Two-dimensional NH⁷⁺ at a bond length of 1.5, odd in x: a lower bound from the local energy, built term by term

An electron moves in the xz plane around two fixed nuclei on the z axis: A, of charge 7, at z = −0.75, and B, of charge 1, at z = 0.75. Its distances are a from A and b from B. E is the lowest level that is odd in x. In atomic units, without the constant Coulomb energy between A and B,
  H = −∇²/2 + V, with V = −7/a − 1/b.
A large variational calculation gives E ≈ −11.5482 (computed), and the continuum for this symmetry starts at 0. The task is to prove a lower bound without a basis set.

Use the elliptic coordinates λ = 2(a + b)/3 and μ = 2(a − b)/3, and let p = λ² − μ², so that λ ≥ 1, −1 ≤ μ ≤ 1 and V = 8μ/p − 32λ/(3p). The lowest state is unique and has no nodes beyond those that its symmetry forces, so it is χ times a function of λ and μ, where χ = x. As ∇²χ = 0, ∇²(χf) = χΔf, where Δf = ∇²f + 2∇χ·∇f/χ. Then
  |∇λ|² = 16(λ² − 1)/(9p), |∇μ|² = 16(1 − μ²)/(9p), ∇λ·∇μ = 0, Δλ = 16λ/(3p), Δμ = −16μ/(3p).

The local energy of φ = χ exp(−S) is
  W = Hφ/φ = V + ΔS/2 − |∇S|²/2.
For any state ψ of this form, integration by parts gives ⟨ψ|H − W|ψ⟩ = ∫|∇ψ − ψ∇φ/φ|²/2 ≥ 0, so E ≥ inf W (Barta's inequality). Here S must be finite inside the region. It may have cusps, but no kink across a line, which would add a delta function to W. W is concave in the coefficients of S, so optimizing them is a convex problem with one constraint for each configuration, and only a few constraints are active. Adding a multiple of f to S changes W at the rate Δf/2 − ∇S·∇f. It can raise the best bound by at most its coefficient times the sum of these rates, weighted by the active constraints' Lagrange multipliers. Limits are for ε → 0⁺. Where W diverges, the constraint is that its leading coefficient is not negative, and the rates are those of that coefficient. The rates use the printed coefficients. Multipliers and optimized values are only computed. The multipliers add up to 1, apart from those where W diverges, and negligible ones are left out. “Proved” means that W ≥ the bound, with its denominators cleared, was verified rigorously for all configurations by Bernstein subdivision. Proved bounds are rounded down, and the gaps and their percentages come from the bounds and E as printed.

Start with S = αλ + βμ, for which
  W = −8α²(λ² − 1)/(9p) − 8β²(1 − μ²)/(9p) + 8(α − 4)λ/(3p) + 8(3 − β)μ/(3p).
With β = 3 and α = 4, E ≥ −14.3 is proved, which leaves a gap of 2.8 to the computed E.
At the optimum, the active constraints are:
  (1) λ = 1.5, μ = 1 (on the axis, 0.38 from B): W = −8α²/9 + 3.2α − 32β/15 − 6.4, multiplier 1
  (2) λ = 1, μ = ε − 1 (at A): εW → 4α/3 + 4β/3 − 28/3, multiplier 2.3
  (3) λ = 1 + ε, μ = 1 (at B): εW → 4α/3 − 4β/3 − 4/3, multiplier 0.67
Constraint (1) lies on μ = 1, where
  W = −8α²/9 + 8(3 − β)/(3(λ² − 1)) + 8(α − 4)λ/(3(λ² − 1)).

Each new term comes from a scan of simple ones, with constants sized from the variational wave function. Every candidate in turn is added, with all the coefficients roughly optimized, and one is picked by how much of the gap it closes, with a penalty for a long Δf. The other candidates shown are sampled afterwards, favouring those that gain, but leaving out any that beat it or nearly tie. Pairs of the candidates shown are tried too, though some may be skipped. A pair is kept only if it looks clearly better than those tried that include the term picked and have no tiny coefficient. The search also tries dropping a term that it added earlier, or changing any constant in it. These tries are reported only when they are adopted.

Round 1. About 35 candidates are tried for a term γf, including these:
  f = ln(3 − μ), Δf = (48μ/(3 − μ) − 16(1 − μ²)/(3 − μ)²)/(9p).
  f = λμ, Δf = 0.
  f = μ²/(5 + λ), Δf = (32(1 − 4μ²)/(5 + λ) − 48λμ²/(5 + λ)² + 32μ²(λ² − 1)/(5 + λ)³)/(9p).
  f = ln(1.5 − μ), Δf = (48μ/(1.5 − μ) − 16(1 − μ²)/(1.5 − μ)²)/(9p).
One more from the sample is left out, because its weighted sum of rates is unreliable.
With all the coefficients optimized again:
  f | rates at (1), (2), (3) | weighted sum | best γ | bound
  ln(3 − μ) | 1.1, −0.33, 0.67 | 0.79 | 3.9 | −11.64
  λμ | −7.1, 0, 0 | −7.1 | no gain (meaning under about 1% of what is left to gain)
  μ²/(5 + λ) | −0.56, −0.48, −0.48 | −2.0 | −1.6 | −11.72
  ln(1.5 − μ) | 4.3, −0.53, 2.7 | 4.9 | 0.61 | −11.58
Keep ln(1.5 − μ), so that S = αλ + βμ + γ ln(1.5 − μ).
With γ = 0.61, β = 3.73 and α = 3.53, E ≥ −11.583 is proved, which leaves a gap of 0.035.
At the optimum, the active constraints are:
  (1) λ = 1.235, μ = −0.81 (0.32 from A): multiplier 0.993
  (2) λ = 1.2, μ = 1 (on the axis, 0.15 from B): W = −8α²/9 + 80α/11 − 200β/33 + 400γ/33 − 120/11, multiplier 0.007

Round 2. About 35 candidates are tried for a term δf, including these:
  f = λμ.
  f = ln(2 + λ − μ), Δf = (48(λ + μ)/(2 + λ − μ) + 16(μ² − λ²)/(2 + λ − μ)²)/(9p).
  f = μ⁶, Δf = 32(5μ⁴ − 8μ⁶)/(3p).
  f = 1/λ, Δf = −16(2/λ³ + 1/λ)/(9p).
  f = λ/(1 + λ), Δf = 16(2 + λ)/(9(1 + λ)²(λ² − μ²)).
  f = ln(1 + λ), Δf = (48λ/(1 + λ) − 16(λ² − 1)/(1 + λ)²)/(9p).
  f = μ⁴/λ², Δf = 32(2μ²/λ² − μ⁴/λ⁴ − 4μ⁴/λ²)/(3p).
With all the coefficients optimized again:
  f | rates at (1), (2) | weighted sum | best δ | bound
  λμ | 0.061, −6.3 | 0.016 | no gain
  ln(2 + λ − μ) | −0.067, 3.0 | −0.046 | −0.32 | −11.571
  μ⁶ | 4.4, −36 | 4.1 | 0.0018 | −11.575
  1/λ | 0.57, 0.34 | 0.57 | 0.028 | −11.567
  λ/(1 + λ) | −0.097, 0.039 | −0.096 | −0.19 | −11.564
  ln(1 + λ) | −0.11, 0.27 | −0.11 | −0.17 | −11.563
  μ⁴/λ² | 2.3, −15 | 2.2 | 0.0041 | −11.573
Keep ln(1 + λ), so that S = αλ + βμ + γ ln(1.5 − μ) + δ ln(1 + λ).
With δ = −0.17, γ = 0.603, β = 3.727 and α = 3.6067, E ≥ −11.5633 is proved, which leaves a gap of 0.015.
At the optimum, the active constraints are:
  (1) λ = 1.22, μ = −0.81 (0.31 from A): multiplier 0.953
  (2) λ = 1/ε + 1, μ = 0 (far away, in the midplane): W → −8α²/9, multiplier 0.04
  (3) λ = 1.2, μ = 1 (on the axis, 0.15 from B): multiplier 0.007
Constraint (2) lies on λ = 1/ε + 1, where
  W → −8α²/9.

Round 3. Try other constants in the term ln(1.5 − μ), written as ln(1 + k − μ):
  k = 0.1: −11.5491
  k = 0.2: −11.5510
  k = 1: −11.5885
Keep k = 0.1, so that S = αλ + βμ + γ ln(1.1 − μ) + δ ln(1 + λ).
With δ = −0.171, γ = 0.269, β = 3.6096 and α = 3.6045, E ≥ −11.54913 is proved, which leaves a gap of 0.00093.

In all, S = 3.6045λ + 3.6096μ + 0.269 ln(1.1 − μ) − 0.171 ln(1 + λ)
gives E ≥ −11.54913. The gap is 0.034% of the first one, and 0.0081% of the binding energy.